Limits on short-range order in an alloy on the square lattice

The infinite square lattice consists of the integer points (x, y), with metric R² = x² + y². A fraction θ of the sites hold solute atoms (n = 1), and the rest host atoms (n = 0). Each symmetry class of pairs has a mean P = ⟨nᵢnⱼ⟩ and a Warren–Cowley parameter α = (P − θ²)/(θ − θ²).

class | R² | example | pairs per site
1 | 1 | (0,0) to (1,0) | 2
2 | 2 | (0,0) to (1,1) | 2
3 | 4 | (0,0) to (2,0) | 2
5 | 8 | (0,0) to (2,2) | 2

Bound α₅ from both sides, over all arrangements with (θ, α₁, α₂, α₃) = (1/6, 0.15, −0.05, 0.05), (1/2, 0.75, 0.8, 0.6), (1/5, −0.15, −0.25, 0.75), (1/2, −0.4, −0.2, 0.25), (2/5, 0.5, 0, 0.3), (1/3, 0.3, −0.3, 0.7), (2/5, −0.4, 0.05, 0.05), (2/5, −0.35, 0.05, 0.15) or (1/3, −0.35, 0, 0.05).

An inequality that holds in every state of a small cluster can be averaged over all the cluster's symmetry images. That makes it a linear constraint on the moments (θ, P₁, P₂, P₃, P₅) in any configuration, periodic or not. Below, a, b, c, … are the values on a cluster's sites, in order, and brackets give the classes of their pairs. Coexisting domains of periodic structures attain any weighted mean of their moments.

For (1/6, 0.15, −0.05, 0.05), P = (1 + 5α)/36.
Trivially P₁ ≥ 0, so α₁ ≥ −1/5. Let I be the pure host, with moments (0, 0, 0, 0, 0). Let II be solute atoms only where 3x + 2y ≡ 0, 1, 5, 6 mod 13 (13-site √13×√13 cell), with moments (4/13, 0, 2/13, 1/13, 0). The mixture (11/24) I + (13/24) II attains it.
On the pair a (0,0), b (1,0) [in class 1], L₁ = ⟨b(1−a)⟩ = θ − P₁ ≥ 0.
P₁ = θ − L₁ ≤ 1/6, so α₁ ≤ 1. Let III be the pure solute, with moments (1, 1, 1, 1, 1). The mixture (5/6) I + (1/6) III attains it.

Now fix α₁ = 0.15, so that P₁ = 7/144.
Trivially P₂ ≥ 0, so α₂ ≥ −1/5. Let IV be solute atoms only at (0,0), (0,3), with periods (2,2), (2,−2) (8-site 2√2×2√2 cell), with moments (1/4, 1/16, 0, 0, 1/4). Let V be solute atoms only where y ≡ 0 mod 2 (2-site cell), with moments (1/2, 1/4, 0, 1/2, 1/2). The mixture (7/18) I + (5/9) IV + (1/18) V attains it.
On (0,0), (1,1) [in class 2], L₂ = ⟨a(1−b)⟩ = θ − P₂ ≥ 0.
P₂ = θ − L₂ ≤ 1/6, so α₂ ≤ 1. Let VI be solute atoms only where x + y ≡ 0 mod 2 (2-site √2×√2 cell), with moments (1/2, 0, 1/2, 1/2, 1/2). The mixture (103/144) I + (17/72) VI + (7/144) III attains it.

Now fix α₂ = −0.05, so that P₁ = 7/144 and P₂ = 1/48.
Trivially P₃ ≥ 0, so α₃ ≥ −1/5. Let VII be solute atoms only at (0,0), (3,0), (0,3), (3,3), with periods (4,0), (0,4) (16-site 4×4 cell), with moments (1/4, 1/8, 1/16, 0, 0). Let VIII be solute atoms only where x − y ≡ 0 mod 3 (3-site cell), with moments (1/3, 0, 1/6, 0, 1/6). The mixture (19/54) I + (11/27) IV + (5/27) VII + (1/18) VIII attains it.
On (0,0), (2,0) [in class 3], L₃ = ⟨b(1−a)⟩ = θ − P₃ ≥ 0.
P₃ = θ − L₃ ≤ 1/6, so α₃ ≤ 1. Let IX be solute atoms only at (0,0), with periods (2,0), (0,2) (4-site 2×2 cell), with moments (1/4, 0, 0, 1/4, 1/4). The mixture (41/72) I + (7/36) IX + (1/24) VI + (7/36) V attains it.

Now fix α₃ = 0.05, so that P₁ = 7/144, P₂ = 1/48 and P₃ = 5/144.
Trivially P₅ ≥ 0, so α₅ ≥ −1/5. Let X be solute atoms only where 2x − y ≡ 0 mod 5 (5-site √5×√5 cell), with moments (1/5, 0, 0, 0, 0). Let XI be solute atoms only where y ≡ 0 mod 3 (3-site cell), with moments (1/3, 1/6, 0, 1/6, 0). Let XII be solute atoms only where 2x + y ≡ 0, 1 mod 4 (4-site cell), with moments (1/2, 1/8, 1/4, 1/4, 0). The mixture (11/30) I + (7/24) X + (7/45) VII + (17/120) XI + (2/45) XII attains it.
On (0,0), (2,2) [in class 5], L₄ = ⟨a(1−b)⟩ = θ − P₅ ≥ 0.
P₅ = θ − L₄ ≤ 1/6, so α₅ ≤ 1. Let XIII be solute atoms only where x − y ≡ 0, 1 mod 4 (4-site cell), with moments (1/2, 1/4, 1/4, 0, 1/2). The mixture (7/16) I + (11/24) IV + (7/288) VI + (13/288) V + (5/144) XIII attains it. These bounds on α₅ span 100% of a lone pair's range, −1/5 to 1.

For (1/2, 0.75, 0.8, 0.6), P = (1 + α)/4, so P₁ = 7/16, P₂ = 9/20 and P₃ = 2/5.
On the straight row a (0,0), b (1,1), c (2,2) [ab, bc in class 2; ac in 5], the integer N = a−b+c has ⟨N⟩ = θ and ⟨N²⟩ = 3θ − 4P₂ + 2P₅, so N(N−1) ≥ 0 gives L₅ = θ − 2P₂ + P₅ ≥ 0.
P₅ = 2P₂ + L₅ − θ ≥ 2/5, so α₅ ≥ 3/5. Let XIV be solute atoms only where x − y ≡ 0, 1, 2, 3 mod 8 (8-site cell), with moments (1/2, 3/8, 3/8, 1/4, 1/4). The mixture (23/80) I + (1/40) VI + (2/5) XIV + (23/80) III attains it.
P₅ = θ − L₄ ≤ 1/2, so α₅ ≤ 1. The mixture (31/80) I + (1/40) VI + (1/5) XIII + (31/80) III attains it. These bounds on α₅ span 20% of a lone pair's range, −1 to 1. They rule out α₅ = 0.

For (1/5, −0.15, −0.25, 0.75), P = (1 + 4α)/25, so P₁ = 2/125, P₂ = 0 and P₃ = 4/25.
On (0,0), (2,0), (0,2) [ab, ac in 3; bc in 5], (b+c−a)(b+c−a−1) ≥ 0 gives L₆ = θ − 2P₃ + P₅ ≥ 0.
P₅ = 2P₃ + L₆ − θ ≥ 3/25, so α₅ ≥ 1/2. Let XV be solute atoms only where x + 2y ≡ 0 mod 4 (4-site cell), with moments (1/4, 0, 0, 1/8, 0). The mixture (29/125) I + (24/125) XV + (12/25) IX + (12/125) XI attains it.
P₅ = θ − L₄ ≤ 1/5, so α₅ ≤ 1. The mixture (28/125) I + (74/125) IX + (4/25) IV + (3/125) V attains it. These bounds on α₅ span 40% of a lone pair's range, −1/4 to 1. They rule out α₅ = 0.

For (1/2, −0.4, −0.2, 0.25), P = (1 + α)/4, so P₁ = 3/20, P₂ = 1/5 and P₃ = 5/16.
P₅ = 2P₃ + L₆ − θ ≥ 1/8, so α₅ ≥ −1/2. The mixture (1/40) VI + (3/4) XII + (9/40) V attains it.
On a (0,0), b (1,0), c (0,1), d (1,1), e (2,1), f (1,2), g (2,2), add these lines, whose means follow the arrows:
  −(a + g) − 3(b + c + e + f) − 5d → −19θ
  2(bd + cd + de + df) + ab + ac + eg + fg → 12P₁
  ad + bc + be + cf + dg + ef → 6P₂
  bf + ce → 2P₃
  −ag → −P₅
Over 2⁷ states the least sum is −6, so L₇ = 6 − 19θ + 12P₁ + 6P₂ + 2P₃ − P₅ ≥ 0.
P₅ = 6 − 19θ + 12P₁ + 6P₂ + 2P₃ − L₇ ≤ 1/8, so α₅ ≤ −1/2. The mixture (1/40) VI + (3/4) XII + (9/40) V attains it. That forces α₅ = −1/2.

For (2/5, 0.5, 0, 0.3), P = (4 + 6α)/25, so P₁ = 7/25, P₂ = 4/25 and P₃ = 29/125.
P₅ = 2P₃ + L₆ − θ ≥ 8/125, so α₅ ≥ −2/5. Let XVI be solute atoms only where y ≡ 0, 1 mod 4 (4-site cell), with moments (1/2, 3/8, 1/4, 1/4, 0). The mixture (23/125) I + (6/125) XI + (16/125) V + (16/25) XVI attains it.
On the sites of L₇, add:
  3d + a + g → 5θ
  −(ab + ac + eg + fg) − 2(bd + cd + de + df) → −12P₁
  ad + bc + be + cf + dg + ef → 6P₂
  bf + ce → 2P₃
  −ag → −P₅
Over 2⁷ states the least sum is 0, so L₈ = 5θ − 12P₁ + 6P₂ + 2P₃ − P₅ ≥ 0.
P₅ = 5θ − 12P₁ + 6P₂ + 2P₃ − L₈ ≤ 8/125, so α₅ ≤ −2/5. The mixture (23/125) I + (6/125) XI + (16/125) V + (16/25) XVI attains it. That forces α₅ = −2/5.

For (1/3, 0.3, −0.3, 0.7), P = (1 + 2α)/9, so P₁ = 8/45, P₂ = 2/45 and P₃ = 4/15.
P₅ = 2P₃ + L₆ − θ ≥ 1/5, so α₅ ≥ 2/5. The mixture (13/45) I + (2/15) XI + (2/45) XII + (2/5) V + (2/15) XVI attains it.
On a (0,−1), b (1,−1), c (2,−1), d (−1,0), e (0,0), f (1,0), g (2,0), k (3,0), l (−1,1), m (0,1), o (1,1), p (2,1), r (3,1), s (0,2), t (1,2), u (2,2), add:
  6(b + t) + 3(e + g + m + p) + d + f + k + l + o + r → 30θ
  −2(ae + cg + em + fo + gp + ms + pu) − 3(ab + bc + bf + de + ef + fg + gk + lm + mo + op + ot + pr + st + tu) → −56P₁
  2(ad + af + cf + ck + ls + os + ou + ru) + be + bg + dm + el + eo + fm + fp + go + gr + kp + mt + pt → 28P₂
  2(ac + df + eg + fk + lo + mp + or + su) − (bo + ft) → 14P₃
  −(ap + cm + eu + gs) − 3(bl + br + dt + kt) → −16P₅
  2(bm + bp + et + gt) + al + cr + ds + ku − (ag + ce + mu + ps) − 2(bd + bk + lt + rt) → 0, in a further class 4, with R² = 5
  4bt − (dg + ek + lp + mr) → 0, in a further class 6, with R² = 9
  ak + cd + lu + rs − (at + bs + bu + ct) → 0, in a further class 7, with R² = 10
Over 2¹⁶ states the least sum is 0, so L₉ = 15θ − 28P₁ + 14P₂ + 7P₃ − 8P₅ ≥ 0.
P₅ = (15θ − 28P₁ + 14P₂ + 7P₃ − L₉)/8 ≤ 113/360, so α₅ ≤ 73/80. Let XVII be solute atoms only where 5x − y ≡ 0, 1, 2, 3, 7, 8 mod 12 (12-site cell), with moments (1/2, 1/3, 1/4, 1/6, 1/3). The mixture (1/3) I + (22/45) V + (2/45) XIII + (2/15) XVII only reaches 9/10. These bounds on α₅ span 34% of a lone pair's range, −1/2 to 1. They rule out α₅ = 0.

For (2/5, −0.4, 0.05, 0.05), P = (4 + 6α)/25, so P₁ = 8/125, P₂ = 43/250 and P₃ = 43/250.
Trivially P₅ ≥ 0, so α₅ ≥ −2/3. Let XVIII be solute atoms only where 3x + 2y ≡ 0, 1 mod 6 (6-site cell), with moments (1/3, 0, 1/6, 1/6, 0). Let XIX be solute atoms only where 2x − y ≡ 0, 1, 5, 8 mod 12 (12-site cell), with moments (1/3, 1/24, 1/12, 1/12, 0). The mixture (33/125) XVIII + (42/125) XIX + (2/5) XII attains it.
On a cluster of 14 sites, optimized weights (not listed), checked on all 2¹⁴ states, give L₁₀ = 23 − 82θ + 69P₁ + 34P₂ + 10P₃ − 8P₅ ≥ 0.
P₅ = (23 − 82θ + 69P₁ + 34P₂ + 10P₃ − L₁₀)/8 ≤ 273/1000, so α₅ ≤ 113/240. Let XX be solute atoms only where 2x − y ≡ 0, 1, 4, 6 mod 9 (9-site cell), with moments (4/9, 1/9, 1/6, 1/6, 1/6). The mixture (68/125) VIII + (21/125) XX + (8/75) VI + (68/375) V only reaches 77/180. These bounds on α₅ span 68% of a lone pair's range, −2/3 to 1.

For (2/5, −0.35, 0.05, 0.15), P = (4 + 6α)/25, so P₁ = 19/250, P₂ = 43/250 and P₃ = 49/250.
Trivially P₅ ≥ 0, so α₅ ≥ −2/3. The mixture (11/250) I + (28/125) XV + (13/250) II + (9/125) XVIII + (76/125) XII attains it.
On a cluster of 16 sites, optimized weights (not listed), checked on all 2¹⁶ states, give L₁₁ = 47 − 162θ + 140P₁ + 70P₂ + 24P₃ − 26P₅ ≥ 0.
P₅ = (47 − 162θ + 140P₁ + 70P₂ + 24P₃ − L₁₁)/26 ≤ 599/1625, so α₅ ≤ 113/130. Let XXI be solute atoms only at (0,0), (1,1), (1,3), with periods (2,2), (2,−2) (8-site 2√2×2√2 cell), with moments (3/8, 0, 1/4, 1/4, 3/8). Let XXII be solute atoms only at (0,0), (0,1), (0,3), with periods (2,2), (2,−2) (8-site 2√2×2√2 cell), with moments (3/8, 1/8, 0, 1/4, 3/8). Let XXIII be solute atoms only where 6x − y ≡ 0, 1, 3, 4, 7, 11 mod 14 (14-site cell), with moments (3/7, 1/7, 1/7, 1/14, 5/14). The mixture (6/125) VIII + (8/25) XXI + (28/125) XXII + (42/125) XXIII + (9/125) VI only reaches 13/15. These bounds on α₅ span 92% of a lone pair's range, −2/3 to 1.

For (1/3, −0.35, 0, 0.05), P = (1 + 2α)/9, so P₁ = 1/30, P₂ = 1/9 and P₃ = 11/90.
Trivially P₅ ≥ 0, so α₅ ≥ −1/2. The mixture (4/15) XV + (13/45) II + (4/15) XIX + (8/45) XII attains it.
On a cluster of 16 sites, optimized weights (not listed), checked on all 2¹⁶ states, give L₁₂ = 11 − 38θ + 56P₁ + 28P₂ + 12P₃ − 18P₅ ≥ 0.
P₅ = (11 − 38θ + 56P₁ + 28P₂ + 12P₃ − L₁₂)/18 ≤ 43/162, so α₅ ≤ 25/36. Let XXIV be solute atoms only where x − y ≡ 0 mod 4 (4-site cell), with moments (1/4, 0, 1/8, 0, 1/4). The mixture (14/135) IX + (4/45) XXIV + (19/45) VIII + (16/135) XXI + (4/15) XXII only reaches 41/60. These bounds on α₅ span 80% of a lone pair's range, −1/2 to 1.

The searches whose results were kept took 3 s.